The ground-state spin of Cr₁₅ as a pentagonal cupola

All 15 sites are Cr³⁺ (s = 3/2). H = Σ J Sᵢ·Sⱼ over 25 bonds (model values, cm⁻¹):
J = 20 on the path 1–2–…–10, the path 11–12–…–15, 1–10, 1–11, 2–11, 3–12, 4–12, 5–13, 6–13, 7–14, 8–14, 9–15, 10–15, 11–15
Without diagonalizing, which total spin from 1/2 to 45/2 has the least energy E(S)? M is the total Sᶻ.

Bounds are rounded outwards (lower ones down, upper ones up). Differences and the percentage come from the printed bounds.

Lieb–Mattis fails on the loop 1–2–11–1, with its 3 antiferromagnetic bonds. A best collinear state turns 2, 4, 6, 8, 10, 11, 13 down and frustrates 2–11, 3–12, 6–13, 7–14, 9–15, 14–15, for an energy −1125 + 2×270 = −585 and |M| = 3/2. A matrix-product state certifies E(1/2) ≤ −929.67. Any sector with a lower bound above that is out.

Split H − 70M into solvable pieces, whose minima add up to a lower bound. S(A) sums the spins on the sites A, and a ⊗ b → c gives the sizes of two spins and of their sum. M′ is a piece's own M:
  20 S₁·S₁₀ − 40M′ is least at 3/2 ⊗ 3/2 → 1: 20×(−2.75) − 40×1 = −95; likewise S₂·S₃, S₄·S₅, S₆·S₇ and S₈·S₉
  20 S₁₁·S₁₂ − 20M′ is least at 3/2 ⊗ 3/2 → 0: 20×(−3.75) − 20×0 = −75; likewise S₁₁·S₁₅, S₁₂·S₁₃, S₁₃·S₁₄ and S₁₄·S₁₅
  10 S(1,2,11)² − 30M′ is least at spin 1/2: 10×0.75 − 30×(1/2) = −7.5; likewise S(3,4,12)², S(5,6,13)², S(7,8,14)² and S(9,10,15)²
The pieces' fields total 40 + 30 = 70 on 1…10; 30 + 2×20 = 70 on 11…15. Subtract the squares' s(s+1) terms, 562.5. The sum is −5×95 − 5×75 − 5×7.5 − 562.5 = −1450, so at M = S, E(S) ≥ −1450 + 70S. That reaches −929.67 at S ≈ 7.43, and excludes S ≥ 15/2.

A moment bound minimizes ⟨H⟩ requiring only ⟨O†O⟩ ≥ 0 for spin polynomials O of a given degree (at degree 3, scalars and vectors on connected sites), and that S² acts as S(S+1) in the moments used. Optimality adds two facts about a sector's lowest state: ⟨[H, Sᵢ·Sⱼ×Sₖ]⟩ = 0, and ⟨[O, [H, O]]⟩ ≥ 0 for O = Σ c Sᵢ·Sⱼ. Certified bounds on E(S) (costs are for S = 1/2), with a dash where one wasn't run:
S | multiplets | degree 1 (14 moments, <0.1 s) ≥ | degree 2 (609, 2 s) ≥ | + optimality (609, 2 s) ≥ | + degree 3 (2494, 14 s) ≥ | trial ≤
1/2 | 4,833,010 | −1238.21 | −973.58 | −966.87 | −948.01 | −929.67
3/2 | 8,976,188 | −1227.51 | −962.96 | −955.85 | −938.14 | −917.61
5/2 | 1.2×10⁷ | −1209.68 | −944.36 | −936.80 | −920.21 | –
7/2 | 1.3×10⁷ | −1184.71 | −917.82 | – | – | –
9/2 | 1.3×10⁷ | −1152.61 | −883.44 | – | – | –
11/2 | 1.2×10⁷ | −1113.37 | −841.25 | – | – | –
13/2 | 1.0×10⁷ | −1067.00 | −791.04 | – | – | –
The spins not listed are already excluded.

Degree 1 removes none; degree 2 removes S = 7/2 to 13/2; optimality removes none; degree 3 removes S = 5/2. E(1/2) is enclosed to 18.34 cm⁻¹ (2.0% of 929.67). The bounds don't decide between S = 1/2 and 3/2. The trial energy for S = 3/2 is 12.06 cm⁻¹ above that for 1/2, and E(3/2) is enclosed to 20.53.

Uncertified, symmetrized ⟨Sᵢ·Sⱼ⟩ at S = 1/2 in the last relaxation (trial state in brackets), for one bond of each symmetry class: −1.40 (−1.36) on 1–2, −3.01 (−2.99) on 1–10, −1.42 (−1.39) on 1–11, −2.23 (−2.17) on 11–12.